Casimir inequalities for a spin-½ Heisenberg branched chain with five sites and two pendant spins per cell

Each cell n ∈ ℤ has spins aₙ, bₙ, cₙ, dₙ and fₙ of length ½ (ħ = 1), and

H = Σₙ [2 (aₙ·bₙ + bₙ·cₙ) + 3 (bₙ·dₙ + fₙ·bₙ₊₁ + dₙ·fₙ)].

Bound the ground-state energy per cell, e, in exact rationals by adding angular momenta.

Bounds and percentage ranges are rounded outwards (lower ends down, upper ends up), but a fraction's decimal after ≈ is rounded to the nearest. The gap and percentages come from the printed bounds.

Averaged over n, let x = ⟨aₙ·bₙ + bₙ·cₙ⟩/2, y = ⟨bₙ·dₙ + fₙ·bₙ₊₁⟩/2 and z = ⟨dₙ·fₙ⟩, so that e = 4x + 6y + 3z. A block here is two groups of spins, with one coupling inside each and one between them. The pairs in a group of total length A add up to [A(A + 1) − Σs(s + 1)]/2, and groups of lengths A ≥ B have a scalar product in [−B(A + 1), AB]. A block's lowest level, averaged over its images under the lattice's symmetries, is a linear inequality on the means, and a linear program combines these.

Single bonds give x ≥ −3/4, y ≥ −3/4 and z ≥ −3/4, so e ≥ −3 − 9/2 − 9/4 = −39/4 = −9.75.

Blocks of three spins:
- b₁·(a₁ + c₁) ≥ −½×(1 + 1), so x ≥ −1/2 (the last optimum had −3/4).
- b₂·(f₁ + d₂) ≥ −½×(1 + 1), so y ≥ −1/2 (was −3/4).
- d₁·(b₁ + f₁) ≥ −½×(1 + 1), so y + z ≥ −1 (was −3/2).
Then e = 4x + 3y + 3(y + z) ≥ −2 − 3/2 − 3 = −13/2 = −6.5. An optimal point is x = −1/2, y = −1/2, z = −1/2.

Blocks of four spins:
- b₁·(a₁ + c₁ + d₁) ≥ −½×(3/2 + 1), so 2x + y ≥ −5/4 (was −3/2).
- b₂·(f₁ + a₂ + d₂) ≥ −½×(3/2 + 1), so x + 2y ≥ −5/4 (was −3/2).
Then e = (5/3)(2x + y) + (2/3)(x + 2y) + 3(y + z) ≥ −25/12 − 5/6 − 3 = −71/12 ≈ −5.9167. An optimal point is x = −5/12, y = −5/12, z = −7/12.

Blocks of five spins:
- b₂·(f₁ + a₂ + c₂ + d₂) ≥ −½×(2 + 1), so x + y ≥ −3/4 (was −5/6).
Then e = 2(x + y) + (2x + y) + 3(y + z) ≥ −3/2 − 5/4 − 3 = −23/4 = −5.75. An optimal point is x = −1/2, y = −1/4, z = −3/4. Such blocks of six gain nothing in x, y and z alone.

All two-group blocks of up to six among seven consecutive spins (ordered a₁, b₁, c₁, d₁, f₁, a₂, …), with 15 unknowns, stay at −23/4.

From above, take products of blocks in which two groups at full length are coupled to their least total spin. The projection theorem gives the moments, and a bond between blocks has their product. Periods of 1 and 2 cells were searched.
- Single spins, repeated every two cells: point a₁, c₁, d₁, b₂, f₂ up and b₁, f₁, a₂, c₂, d₂ down. Then x = −1/4, y = −1/4 and z = −1/4, so e ≤ −13/4 = −3.25.
- Pairs, repeated every cell: couple b₁ with c₁ to a singlet, so that ⟨b₁·c₁⟩ = −3/4; likewise d₁ with f₁; point a₁ up. Then x = (0 − 3/4)/2 = −3/8, y = 0 and z = −3/4, so e ≤ −15/4 = −3.75.
- Up to five spins, repeated every two cells: couple f₁ + a₂ + c₂ + d₂ (spin 2) with b₂ to total spin 3/2, pointing down, so that, for example, ⟨f₁·b₂⟩ = −3/8, ⟨fᶻ₁⟩ = −9/20 and ⟨bᶻ₂⟩ = 3/10; likewise f₂ + a₃ + c₃ + d₃ with b₃, pointing up. Then x = −3/8, y = −3/8 and z = −81/400, so e ≤ −1743/400 = −4.3575.

Numerically, locally translation-invariant density matrices on 11 spins certify e ≥ −5.152 (1 s for the best cluster tried), and a matrix-product state of bond dimension 32 certifies e ≤ −5.107 (1 s). The gap between the rational bounds −23/4 and −1743/400 is 1.393, about 27% of |e| ≈ 5.107. By the numerical bounds, the rational lower bound's own error is 42 to 47% of that gap.

The matrix-product state has x = −0.399, y = −0.297 and z = −0.576 (uncertified). Its excess over −23/4 is the sum of each inequality's slack times its multiplier:

inequality | slack | multiplier | product
x + y ≥ −3/4 | 0.054 | 2 | 0.108
2x + y ≥ −5/4 | 0.155 | 1 | 0.155
y + z ≥ −1 | 0.127 | 3 | 0.381

These products, from the rounded means, add up to 0.644.

With coupling J on the y and z bonds, e = 4x + 2Jy + Jz. The inequalities above give:

J | optimal x, y, z | e ≥
0 to 4 | −1/2, −1/4, −3/4 | −2 − (5/4)J
4 to 8 | −1/4, −1/2, −1/2 | −1 − (3/2)J